Euler–Rayleigh sums for a confined well on the half-line

A particle on the half-line is kept in 0 < x < 1, with ψ(0) = 0 and ∂ψ/∂n = −2ψ at x = 1. It has H = p² − λv, with ħ = 1 and v = 1. Enclose the coupling λ₁ above which it has a negative level. Also bound the next such coupling λ₂ with the same symmetry.

Bounds are rounded outwards (lower ones down, upper ones up). Gaps and percentages come from the rounded numbers as printed.

Writing ψ = xf(x) makes f a radial function in 3 dimensions, with ∇²f = f″ + 2f′/x and weight x². The wall sets f′(1) = −3f(1). The regular solution of −∇²f = λvf is Σ(−λ)ᵏfₖ, with f₀ = 1, and each xⁿ in vfₖ puts xⁿ⁺²/((n + 2)(n + 3)) into fₖ₊₁. With cₖ = fₖ(1) + fₖ′(1)/3, Σ(−λ)ᵏcₖ is entire of order ½ and equals Π(1 − λ/λⱼ). Newton's identities give sₖ = Σλⱼ⁻ᵏ, and sₖ^(−1/k) < λ₁ < sₖ₋₁/sₖ.

Order 1:
  f₁ = x²/6
  c₁ = 5/18
  s₁ = c₁ = 5/18
so λ₁ ≥ 3.6.

Order 2:
  f₂ = x⁴/120
  c₂ = 7/360
  s₂ = c₁s₁ − 2c₂ = 25/324 − 7/180 = 31/810
so λ₁ ≥ 5.11 and λ₁ ≤ 7.26.

Order 3:
  f₃ = x⁶/5040
  c₃ = 1/1680
  s₃ = c₁s₂ − c₂s₁ + 3c₃ = 31/2916 − 7/1296 + 1/560 = 179/25515
so λ₁ ≥ 5.223 and λ₁ ≤ 5.456.

Order 4:
  f₄ = x⁸/362880
  c₄ = 11/1088640
  s₄ = c₁s₃ − c₂s₂ + c₃s₁ − 4c₄ = 179/91854 − 217/291600 + 1/6048 − 11/272160 = 3053/2296350
so λ₁ ≥ 5.2369 and λ₁ ≤ 5.2768.

Order 5:
  f₅ = x¹⁰/39916800
  c₅ = 13/119750400
  s₅ = c₁s₄ − c₂s₃ + c₃s₂ − c₄s₁ + 5c₅ = 3053/8266860 − 179/1312200 + 31/1360800 − 11/3919104 + 13/23950080 = 823/3247695
so λ₁ ≥ 5.23883 and λ₁ ≤ 5.24644.

So 5.23883 ≤ λ₁ ≤ 5.24644, a gap of 0.15% of λ₁ itself. Numerically (uncertified) λ₁ ≈ 5.239199. On the same scale the lower bounds 3.60000, 5.11000, 5.22300, 5.23690 and 5.23883 miss it by 31%, 2.5%, 0.31%, 0.044% and 0.0070%, and the upper bounds 7.26000, 5.45600, 5.27680 and 5.24644 by 39%, 4.1%, 0.72% and 0.14%.

Removing the first term from s₂, which works best, gives λ₂ ≥ (31/810 − 1/5.24644²)^(−1/2) ≥ 22.6, against about 25.9 (uncertified).